A sum of squares for three coupled anharmonic coordinates

(a) A particle in three dimensions has H = −∇² + V with V = x⁴/2 + x²y²/2 + y⁴ + 9y²z² + 4z⁴ (ħ²/2m = 1). E₀ is its lowest energy. Enclose E₀ between a sum of squares and a Gaussian.
(b) As in (a), with V = 4x⁴ + x²y²/2 + y⁴ + 9y²z² + 4z⁴.
(c) As in (a), with V = 9x⁴ + x²y²/2 + y⁴ + 9y²z² + 4z⁴.

Bounds are rounded outwards (lower ones down, upper ones up). Gaps and percentages come from the rounded numbers as printed.

(a) For any real vector field W, H = ΣAᵢ†Aᵢ + U with Aᵢ = ∂ᵢ + Wᵢ and U = V + div W − |W|². So E₀ ≥ min U.

W = (x, y, z) has div W = 3 and |W|² = x² + y² + z², so
  U = x⁴/2 + x²y²/2 + y⁴ + 9y²z² + 4z⁴ − x² − y² − z² + 3
    = (1/2)(x² + y²/2 − 1)² + (7/8)(y² + 12z²/7 − 2/7)² + (10/7)(z² − 1/20)² + 6y²z² + 97/40
and E₀ ≥ 97/40 > 2.42.

W = (5x/6, 4y/3, 11z/6) has div W = 4 and |W|² = 25x²/36 + 16y²/9 + 121z²/36, so
  U = x⁴/2 + x²y²/2 + y⁴ + 9y²z² + 4z⁴ − 25x²/36 − 16y²/9 − 121z²/36 + 4
    = (1/2)(x² − 25/36)² + (y² + 7z²/4 − 8/9)² + (15/16)(z² − 2/15)² + x²y²/2 + 11y²z²/2 + 1417/480
and E₀ ≥ 1417/480 > 2.95.

Upper bound. Let ψ² be Gaussian with variances (α, β, δ) and mean 0, so that its kinetic energy is 1/(4α) + 1/(4β) + 1/(4δ). Here ⟨V⟩ = 3α²/2 + αβ/2 + 3β² + 9βδ + 12δ². With α = 2/5, β = 3/10 and δ = 1/5, E₀ ≤ (5/8 + 5/6 + 5/4) + (6/25 + 3/50 + 27/100 + 27/50 + 12/25) = 2579/600 < 4.30.

So 2.95 ≤ E₀ ≤ 4.30, a gap of 32% of the zero-point energy. Numerically (uncertified) E₀ ≈ 4.200. On the same scale the lower bounds 2.42 and 2.95 miss it by 42% and 30%, and the upper by 2.4%.

(b) W = (3x/2, 3y/2, 3z/2) has div W = 9/2 and |W|² = 9x²/4 + 9y²/4 + 9z²/4, so
  U = 4x⁴ + x²y²/2 + y⁴ + 9y²z² + 4z⁴ − 9x²/4 − 9y²/4 − 9z²/4 + 9/2
    = 4(x² + y²/16 − z²/8 − 9/32)² + (63/64)(y² + 14z²/9 − 15/14)² + (14/9)(z² − 9/112)² + x²z² + 6y²z² + z² + 2727/896
and E₀ ≥ 2727/896 > 3.04.

W = (3x/2, 5y/4, 7z/4) has div W = 9/2 and |W|² = 9x²/4 + 25y²/16 + 49z²/16, so
  U = 4x⁴ + x²y²/2 + y⁴ + 9y²z² + 4z⁴ − 9x²/4 − 25y²/16 − 49z²/16 + 9/2
    = 4(x² − 9/32)² + (y² + 7z²/4 − 25/32)² + (15/16)(z² − 7/40)² + x²y²/2 + 11y²z²/2 + 4537/1280
and E₀ ≥ 4537/1280 > 3.54.

Upper bound. Here ⟨V⟩ = 12α² + αβ/2 + 3β² + 9βδ + 12δ². With α = 1/5, β = 3/10 and δ = 1/5, E₀ ≤ (5/4 + 5/6 + 5/4) + (12/25 + 3/100 + 27/100 + 27/50 + 12/25) = 77/15 < 5.14.

So 3.54 ≤ E₀ ≤ 5.14, a gap of 32% of the zero-point energy. Numerically (uncertified) E₀ ≈ 5.012. On the same scale the lower bounds 3.04 and 3.54 miss it by 39% and 29%, and the upper by 2.6%.

(c) W = (3x/2, 3y/2, 3z/2) has div W = 9/2 and |W|² = 9x²/4 + 9y²/4 + 9z²/4, so
  U = 9x⁴ + x²y²/2 + y⁴ + 9y²z² + 4z⁴ − 9x²/4 − 9y²/4 − 9z²/4 + 9/2
    = 9(x² + y²/36 − z²/9 − 1/8)² + (143/144)(y² + 20z²/13 − 315/286)² + (20/13)(z² + 9/32)² + 2x²z² + 6y²z² + 8541/2816
and E₀ ≥ 8541/2816 > 3.03.

W = (2x, 5y/4, 7z/4) has div W = 5 and |W|² = 4x² + 25y²/16 + 49z²/16, so
  U = 9x⁴ + x²y²/2 + y⁴ + 9y²z² + 4z⁴ − 4x² − 25y²/16 − 49z²/16 + 5
    = 9(x² + y²/36 − z²/36 − 2/9)² + (143/144)(y² + 23z²/13 − 19/26)² + (23/26)(z² − 63/184)² + x²z²/2 + 11y²z²/2 + 11545/2944
and E₀ ≥ 11545/2944 > 3.92.

Upper bound. Here ⟨V⟩ = 27α² + αβ/2 + 3β² + 9βδ + 12δ². With α = 1/6, β = 1/3 and δ = 1/6, E₀ ≤ (3/2 + 3/4 + 3/2) + (3/4 + 1/36 + 1/3 + 1/2 + 1/3) = 205/36 < 5.70.

So 3.92 ≤ E₀ ≤ 5.70, a gap of 32% of the zero-point energy. Numerically (uncertified) E₀ ≈ 5.527. On the same scale the lower bounds 3.03 and 3.92 miss it by 45% and 29%, and the upper by 3.1%.